Elementary eigenfunctions of BH⁵⁺ at E = −2/9

An electron in ℝ³ has H = −½Δ − 5/r_A − 1/r_B in atomic units, with A and B fixed R apart. In ξ = (r_A+r_B)/R and η = (r_B−r_A)/R, some eigenfunctions are an exponential times a polynomial. At which distances does that happen for axial angular momentum 3 and energy −2/9? Which levels are these, and what bounds follow at other R?

Bounds are rounded outwards (lower ones down, upper ones up). Slacks come from the printed bounds.

Put p = (1/3)R and ψ = (x+iy)³f(ξ)g(η), with AB along z. Then 2r_Ar_B(H + 2/9) acts on fg as X + Y, where
X = −(ξ²−1)∂² − 8ξ∂ + p²(ξ²−1) − 18pξ and Y = −(1−η²)∂² + 8η∂ + p²(1−η²) − 12pη,
the last coefficients being R times the charges' sum 6 and difference 4. A solution needs Xf = αf and Yg = −αg. With s = ξ − 1, X acts as follows on the powers of s that multiply e^(−ps):
1 → −10p − 10ps,
s → −8 + (−6p − 8)s − 8ps²,
s² → −20s + (−2p − 18)s² − 6ps³,
s³ → −36s² + (2p − 30)s³ − 4ps⁴,
s⁴ → −56s³ + (6p − 44)s⁴ − 2ps⁵,
s⁵ → −80s⁴ + (10p − 60)s⁵.
So it keeps polynomials of degree 5. In w = −η − 1, −Y has the same form, and keeps those of degree 2:
1 → −4p − 4pw,
w → −8 − 8w − 2pw²,
w² → −20w + (4p − 18)w².

The leading minors of α minus the first tridiagonal matrix begin
α + 10p,
α² + 16pα + 8α + 60p²,
α³ + 18pα² + 26α² + 92p²α + 144pα + 144α + 120p³ − 520p²,
α⁴ + 16pα³ + 56α³ + 56p²α² + 416pα² + 924α² − 64p³α − 1504p²α + 2304pα + 4320α − 240p⁴ − 8320p³ − 15600p².
The leading minors of α minus the second tridiagonal matrix are
α + 4p,
α² + 4pα + 8α,
α³ + 26α² − 16p²α + 144α − 160p².
Eliminating α, the two determinants share a root, for p ≠ 0, exactly when 49p¹² − 15660p¹⁰ + 1611306p⁸ − 51872076p⁶ − 145662219p⁴ + 44060760p² + 58378320 = 0. That has 4 positive roots. The zeros of f on ξ > 1 and of g on |η| < 1 then say which level it is, by Sturm's theorem, and it is named after its united-atom limit.

p ≈ 0.8378, R₀ in [2.5133, 2.5134], α ≈ −18.49: f ≈ (ξ+0.52)(ξ−0.09)(ξ−4.77)(ξ−7.99)(ξ−12.43)e^(−pξ) has 3 nodes and g ≈ (η+0.17)(η−0.47)e^(pη) has 2 nodes, so this is 9hφ.
p ≈ 8.881, R₀ in [26.644, 26.645], α ≈ 28.58: f ≈ (ξ+0.83)(ξ−1.12)(ξ−1.28)(ξ−1.52)(ξ−1.90)e^(−pξ) has 4 nodes and g ≈ (η+1.45)(η+1.17)e^(pη) has no node, so this is 8fφ.
p ≈ 10.25, R₀ in [30.754, 30.755], α ≈ −9.91: f ≈ (ξ+0.89)(ξ+0.72)(ξ−1.13)(ξ−1.31)(ξ−1.61)e^(−pξ) has 3 nodes and g ≈ (η+1.23)(η−0.83)e^(pη) has one node, so this is 8gφ.
p ≈ 11.76, R₀ in [35.266, 35.267], α ≈ −55.90: f ≈ (ξ+0.92)(ξ+0.81)(ξ+0.62)(ξ−1.15)(ξ−1.38)e^(−pξ) has 2 nodes and g ≈ (η−0.72)(η−0.89)e^(pη) has 2 nodes, so this is 8hφ.

By the virial theorem the product RE falls along a level as R grows. So (−2/9)R₀/R is a lower bound at every R < R₀, and an upper bound at every R > R₀. Here it is beside enclosures from long Laguerre and Legendre series with proved tails, the slack being its distance from their nearer end:
level | R | bound | enclosure | slack/(−E)
9hφ | 2.4 | E ≥ −0.2328 | [−0.2223, −0.2222] | 4.7%
9hφ | 2.7 | E ≤ −0.2068 | [−0.2222, −0.2221] | 6.9%
8fφ | 25 | E ≥ −0.2369 | [−0.2235, −0.2234] | 6.0%
8fφ | 28 | E ≤ −0.2114 | [−0.2213, −0.2212] | 4.4%
8gφ | 30 | E ≥ −0.2279 | [−0.2228, −0.2227] | 2.3%
8gφ | 32 | E ≤ −0.2135 | [−0.2214, −0.2213] | 3.5%
8hφ | 33 | E ≥ −0.2375 | [−0.2239, −0.2238] | 6.1%
8hφ | 37 | E ≤ −0.2118 | [−0.2211, −0.2210] | 4.2%